Building a superpotential for a charge with two screening lengths in two dimensions, one function at a time

In the continuum in two dimensions, H = −½∇² + V(r) in atomic units, with V(r) = −(30e^(−r) + 10e^(−10r))/r. Bound the lowest level E with m = 0 and with |m| = 1 by factorizing H. Errors are relative to the binding energy.

Bounds are rounded outwards (lower ones down, upper ones up). Errors come from the printed numbers, unless stated otherwise.

For m = 0 and any φ(r), let A = d/dr − 1/(2r) + φ. On reduced radial functions H = ½A†A + L, where L = V + ½(φ′ + φ/r − φ²), so E ≥ inf L (Barta), as A†A ≥ 0. If the solution of Au = 0 has a finite norm and energy, it gives the upper bound ⟨L⟩. Maximizing inf L is a convex problem. Of 27 candidate terms, each step adds the one that does best and can be rounded and proved in interval arithmetic, with near ties going to the shorter formula. A few of the others, picked by rank, are compared with it, using unrounded and uncertified optima. The tables give each step's bounds, L at a few radii, and the time to round and prove the lower bound. Errors are measured from the middle of the node count's interval.

1. Alone, a constant leaves an error of 4.0%. Using 1/(0.05 + r) instead would make it 5.8 times as large, and using e^(−20r) instead would make it 6.4 times as large. With φ = 80, L = 40/r − 3200 − 30e^(−r)/r − 10e^(−10r)/r ≥ −3200, tightest at r = ∞. Here u = √r exp(−80r).
2. Adding 1/(0.05 + r) removes 92% of the error. That gain would be 99% as large with e^(−20r), under 1% with 1/r and under 1% with r e^(−400r²). With φ = 78.56 + 0.08/(0.05 + r), L = 39.28/r − 3085.8368 + 0.04/(r(0.05 + r)) − 6.2848/(0.05 + r) − 0.0432/(0.05 + r)² − 30e^(−r)/r − 10e^(−10r)/r ≥ −3085.9, tightest at r ≈ 0.0060 and ∞. Here u = √r (0.05 + r)^(−0.08) exp(−78.56r).
3. Adding r e^(−20r) removes 98% of the error. That gain would be 94% as large with e^(−50r), 90% with r e^(−400r²) and under 1% with 1/√r. With φ = 78.43 + 0.0786/(0.05 + r) + 24.49r e^(−20r), L = 39.215/r − 3075.63245 + 0.0393/(r(0.05 + r)) − 6.164598/(0.05 + r) − 0.04238898/(0.05 + r)² − 30e^(−r)/r − 10e^(−10r)/r + 24.49e^(−20r) − 2165.6507r e^(−20r) − 1.924914r e^(−20r)/(0.05 + r) − 299.88005r²e^(−40r) ≥ −3076.24, tightest at r ≈ 0.0027 and 0.020.

A validated node count gives −3076.07240 < E < −3076.07239.
step | lower | error | upper | error | L(0.0006) | L(0.0043) | L(0.01) | L(0.021) | L(0.05) | time
1 | −3200 | 4.0% | −3076.0686 | 0.00012% | −3070 | −3072 | −3075 | −3080 | −3092 | 10 ms
2 | −3085.9 | 0.32% | −3076.0635 | 0.00029% | −2979.7 | −3084.5 | −3082.9 | −3070.5 | −3051.4 | 80 ms
3 | −3076.24 | 0.0054% | −3076.072344 | 1.7×10⁻⁶% | −3075.30 | −3076.18 | −3076.10 | −3076.23 | −3072.68 | 0.2 s

Refitting without one term multiplies the final unrounded error by 170 (a constant), 820 (1/(0.05 + r)) and 64 (r e^(−20r)).

For |m| = 1, L = V + ½(φ′ + 3φ/r − φ²).

1. Alone, 1/(0.2 + r) leaves an error of 19%. Using e^(−5r) instead would make it 1.3 times as large, and using a constant instead would make it 2.2 times as large. With φ = 7/(0.2 + r), L = 10.5/(r(0.2 + r)) − 28/(0.2 + r)² − 30e^(−r)/r − 10e^(−10r)/r ≥ −304, tightest at r ≈ 0.058. Here u = r^(3/2) (0.2 + r)⁻⁷.
2. Adding a constant removes 97% of the error. That gain would be 98% as large with r/(0.04 + r²). With φ = 0.85/(0.2 + r) + 22.65, L = 33.975/r − 256.51125 + 1.275/(r(0.2 + r)) − 19.2525/(0.2 + r) − 0.78625/(0.2 + r)² − 30e^(−r)/r − 10e^(−10r)/r ≥ −256.7, tightest at r ≈ 0.051. Here u = r^(3/2) (0.2 + r)^(−0.85) exp(−22.65r).
3. Adding e^(−10r) removes 94% of the error. That gain would be 99% as large with r e^(−5r). With φ = 1.2/(0.2 + r) + 22.033 − 1.333e^(−10r), L = 33.0495/r − 242.7265445 + 1.8/(r(0.2 + r)) − 26.4396/(0.2 + r) − 1.32/(0.2 + r)² − 30e^(−r)/r − 11.9995e^(−10r)/r + 36.034989e^(−10r) + 1.5996e^(−10r)/(0.2 + r) − 0.8884445e^(−20r) ≥ −255.532, tightest at r ≈ 0.036 and 0.11.

A validated node count gives −255.460526 < E < −255.460525.
step | lower | error | upper | error | L(0.01) | L(0.039) | L(0.071) | L(0.12) | L(0.2) | time
1 | −304 | 19% | −248.5 | 2.7% | 490 | −277 | −298 | −247 | −173 | 20 ms
2 | −256.7 | 0.49% | −255.4583 | 0.00087% | −236.4 | −256.3 | −256.3 | −254.9 | −253.3 | 60 ms
3 | −255.532 | 0.028% | −255.460438 | 0.000034% | −253.61 | −255.529 | −255.490 | −255.523 | −254.856 | 0.1 s

At step 3 the dual optimum (uncertified), the lowest-energy distribution that these terms can't rule out, puts probabilities 0.455 and 0.545 at r ≈ 0.0368 and 0.113. Its ⟨r⟩ ≈ 0.0783 and ⟨V⟩ ≈ −588 compare with the true 0.0781 and −588.

These factorizations alone put the excitation energy between 2820.54 and 2820.78.